H in a magnetic field of 1.5 and in a tube of radius 1.5: a moment bootstrap for the energy, and which identities to add

An electron moves at distance r from a charge 1 fixed at the origin, and at distance ρ from the z axis. A magnetic field of strength 1.5 is parallel to z. In the symmetric gauge, and with spin left out, it adds 1.5²/8 times the squared distance from the axis. A hard wall confines it to ρ ≤ 1.5. E is the lowest level with angular momentum 0 about the z axis. In atomic units
  H = −∇²/2 + V, with V = 9ρ²/32 − 1/r.
A large variational calculation gives E ≈ 0.18450 (computed). The task is to prove a lower bound without a basis set.

The configurations are 0 ≤ ρ ≤ r with ρ ≤ 1.5. The lowest state is unique and has no nodes, so it is a function of r and ρ. With Δ = ∇²,
  |∇r|² = 1, |∇ρ|² = 1, ∇r·∇ρ = ρ/r, Δr = 2/r, Δρ = 1/ρ.

Let ψ be the lowest state, ⟨X⟩ the mean of X with weight |ψ|², and g = ∇ ln ψ. For any function f, ⟨f(H − E)⟩ = 0, which after integrating by parts reads
  ⟨f|g|²/2 + f(V − E) − Δf/4⟩ = 0.
For any vector field Y, integrating by parts gives
  ⟨Y·g + div Y/2⟩ = 0,
where div(h∇v) = ∇h·∇v + hΔv. Here Y and ∇f must stay bounded near the charges, have no jumps, and grow at most like a power, so that no boundary term is left. The bootstrap keeps a few of these identities, forgets that they come from a wave function, and allows any probability distribution of the configuration and of g that satisfies them. The bound is the lowest energy of any allowed distribution. An identity that this distribution already satisfies can't improve it alone. One that it violates may not either, if other distributions tie with it. To prove a bound, add the identities with multipliers, so that f and Y become sums. Completing the square in g gives
  ⟨f(V − E) − Δf/4 + div Y/2 − |Y|²/(2f)⟩ ≤ 0, provided that f ≥ 0.
So if the function in these brackets is nowhere negative with E₀ in place of E, then (E − E₀)⟨f⟩ ≥ 0, and E ≥ E₀. “Proved” means that this was verified rigorously for all configurations by Bernstein subdivision. Proved bounds are rounded down, and the gaps and their percentages come from the bounds and E as printed. Limits are for ε → 0⁺, and a vanishing probability can still add to a mean that is large there. The distributions are rounded, so they meet even the kept identities only to within about 3% of their terms.

Each round scans a list of 16 simple identities for single additions, taking each f with its matching Y. It also looks for groups, by adding all the identities up to some degree and, if they gain, dropping the least useful in turn. It sets aside additions that gain too little, are numerically doubtful, or would bring more than 6 new identities or 17 in all. Of the rest it keeps the one with the largest estimate of ln(old gap/new gap)/(n + 1), even if another has a better bound. Here n is the number of identities added, and the gap is to the computed E. Any other additions shown are picked afterwards, and only if their bounds are worse and don't nearly tie. The tests on the distributions also come afterwards, and play no part in the choice.

Start with (1) and (2):
  (1) f = 1: ⟨|g|²⟩/2 + 9⟨ρ²⟩/32 − ⟨1/r⟩ − E = 0.
  (2) Y = ∇r: ⟨∇r·g⟩ + ⟨1/r⟩ = 0.
With f = 1 and Y = ∇r, E ≥ −0.5 is proved, which leaves a gap of 0.68 to the computed E.
The allowed distribution with the lowest energy is about this one (computed), which no wave function has:
  probability 0.5 at r = 1/ε, ρ = 0 (far away, along the axis), with g = −∇r
  probability 0.5 at r = 0.5, ρ = 0 (along the axis), with g = −∇r

Round 1. Some of the candidate identities, tested on this distribution with E = −0.5:
  (3) f = r: ⟨r|g|²⟩/2 − ⟨1/r⟩/2 − 1 + 9⟨rρ²⟩/32 − E⟨r⟩ = 0.
    Here the left side tends to +∞.
  (4) Y = r∇r: ⟨r∇r·g⟩ + 3/2 = 0.
    Here the left side tends to −∞.
  (5) Y = ρ∇ρ: ⟨ρ∇ρ·g⟩ + 1 = 0.
    Here the left side is 0 + 1.00 ≈ 1.00.
Adding identities to those kept so far would give (computed):
  (3) and (4): no gain (meaning under about 1% of what is left to gain)
  (5): E ≥ −0.29
Keep (5). With f = 1 and Y = ∇r + 0.3ρ∇ρ, E ≥ −0.3 is proved, which leaves a gap of 0.48.
The allowed distribution with the lowest energy is about this one (computed), which no wave function has:
  probability 1 at r = 0.785, ρ = 0.785 (perpendicular to the axis), with g = −∇r − 0.24∇ρ

Round 2. Some of the candidate identities, tested on this distribution with E = −0.3:
  (6) Y = ρ²∇r: ⟨ρ²∇r·g⟩ + 2⟨ρ²/r⟩ = 0.
    Here the left side is −0.76 + 1.57 ≈ 0.81.
  (7) Y = ρ³∇ρ: ⟨ρ³∇ρ·g⟩ + 2⟨ρ²⟩ = 0.
    Here the left side is −0.60 + 1.23 ≈ 0.63.
  (8) f = r²: ⟨r²|g|²⟩/2 − 3/2 − ⟨r⟩ + 9⟨r²ρ²⟩/32 − E⟨r²⟩ = 0.
    Here the left side is 0.47 − 1.50 − 0.79 + 0.11 + 0.18 ≈ −1.53.
  (9) Y = r²∇r: ⟨r²∇r·g⟩ + 2⟨r⟩ = 0.
    Here the left side is −0.76 + 1.57 ≈ 0.81.
Adding identities to those kept so far would give (computed):
  (6): E ≥ −0.20
  (7): E ≥ −0.24
  (8) and (9): no gain
Keep (6). With f = 1 and Y = (1 + 0.12ρ²)∇r + 0.3ρ∇ρ, E ≥ −0.21 is proved, which leaves a gap of 0.39.
One more round was tried, but did not end in a better proved bound.

With 4 identities, the gap is 58% of the first one.